Delsarte–Yudin bounds for 33 pure states on ℂP² with the softened repulsion 1/(r² + 0.15)²

N = 33 pure states of a system with 3 levels act as classical particles. Unit vectors x and y have the distance r = √(1 − |⟨x,y⟩|²). The energy E sums 1/(r² + 0.15)² over all 528 pairs, and E₀ is its minimum.

Bounds are rounded outwards (lower ones down, upper ones up). Gaps come from the printed bounds, and shares of the gap are rounded so that they add up.

With t = |⟨x,y⟩|², a pair has f(t) = 1/(1.15 − t)². The zonal polynomials of ℂP² are P₁ = (3t − 1)/2, P₂ = (10t² − 8t + 1)/3, P₃ = (35t³ − 45t² + 15t − 1)/4, P₄ = (126t⁴ − 224t³ + 126t² − 24t + 1)/5, … By the addition theorem, each structure factor S_k = 1 + (2/33) Σ_pairs P_k(t) is a sum of squares. For h = Σ c_k P_k,
E = 544.5 c₀ − 16.5 h(1) + Σ_pairs (f − h) + 16.5 Σ_(k≥1) c_k S_k,
so E₀ ≥ 544.5 c₀ − 16.5 h(1) if h ≤ f and c₁, c₂, … ≥ 0.

Where should h touch f? The uniform moments are ⟨t^j⟩ = 1/3, 1/6, 1/10, 1/15, … If S₁ to S_m vanished, a particle's 32 partners would have Σ t^j = 33⟨t^j⟩ − 1 = 10, 9/2, 23/10, 6/5, … up to j = m. Rule m, the Gauss or Radau quadrature for these sums, puts w partners at each root t of a polynomial. As f's derivatives are nonnegative, its Hermite interpolant there is an h ≤ f. Each has c_k ≥ 0, and proves E₀ ≥ 16.5 Σ w f. The last column is the rule's own 1 + Σ w P_(m+1)(t), which no real configuration can make negative. All entries are calculated from the unrounded t and w.
m | polynomial | t (w) | f(t) | lower bound | S_(m+1)
1 | 16t − 5 | 5/16 (32) | 1.426 | 752 | −4.6
2 | t(20t − 9) | 0 (9.78), 9/20 (22.22) | 0.7561, 2.041 | 870.2 | −2.4
3 | 80t² − 52t + 5 | 0.117 (16.96), 0.533 (15.04) | 0.9377, 2.624 | 913.49 | 0.35
At m = 4 the rule needs w = −5.5 at t = 0. Rule 3 has S₅ = 3.3, S₆ = 0.086, S₇ = 0.20, S₈ = 1.6, S₉ = 0.98, and nothing negative up to k = 16, so by duality those degrees add nothing.

For an explicit h of degree 3, round the nodes to 0.1, 0.1, 0.55, 0.55 (doubled where h is tangent). Calculated unrounded and shown to 5 decimals, f's divided differences are
order 0: 0.90703, 0.90703, 2.77778, 2.77778
order 1: 1.72768, 4.15722, 9.25926
order 2: 5.39898, 11.33787
order 3: 13.19752
h = 0.90703 + 1.72768(t − 0.1) + 5.39898(t − 0.1)² + 13.19752(t − 0.1)²(t − 0.55)
= 0.71567 + 2.23158t − 4.49915t² + 13.19752t³
= 2.02942 + 4.36718 P₁ + 3.74073 P₂ + 1.50829 P₃.
Here f − h = (t − 0.1)²(t − 0.55)² f⁽⁴⁾(ξ)/24 ≥ 0, h(1) = 11.6456 and E₀ ≥ 912.8.

The best of 1000 numerical descents has, numerically, 33 inequivalent sites, with t from 0.0004 to 0.625. Its verified energy gives 913.49 ≤ E₀ ≤ 918.44. Random positions average 1232.7, so the correlation energy (the amount that the upper bound saves) is 314.3. Relative to the correlation energy, the gap is 53% at degree 1, 15% at 2 and 1.6% at 3.

Of the remaining gap of 4.95, Σ (f − h) supplies 76.4% (all shares are uncertified, and from unrounded values). Here the trial's pairs are assigned to the relaxed optimum's nearest shell in t:
r | partners, relaxed | partners, trial | share of gap
0.684 | 15.0 | 14.79 | 44.5%
0.940 | 17.0 | 17.21 | 31.9%
The S_k supply 23.6%. Forbidding P_k at degree 3 adds the last column to the relative gap. A 0 means zero within the solvers' tolerance.
k | c_k | relaxed S_k | trial S_k | share of gap | loss
1 | 4.31 | 0 | 0.00048 | 0.7% | 146%
2 | 3.60 | 0 | 0.0098 | 11.8% | 51%
3 | 1.46 | 0 | 0.023 | 11.1% | 14%

No slack term can exceed the gap, so a ground state has every r ≥ 0.35 (by interval bounds on the last f − h; the trial's least is 0.612) and S₁ ≤ 4.95/(16.5c₁) ≤ 0.070.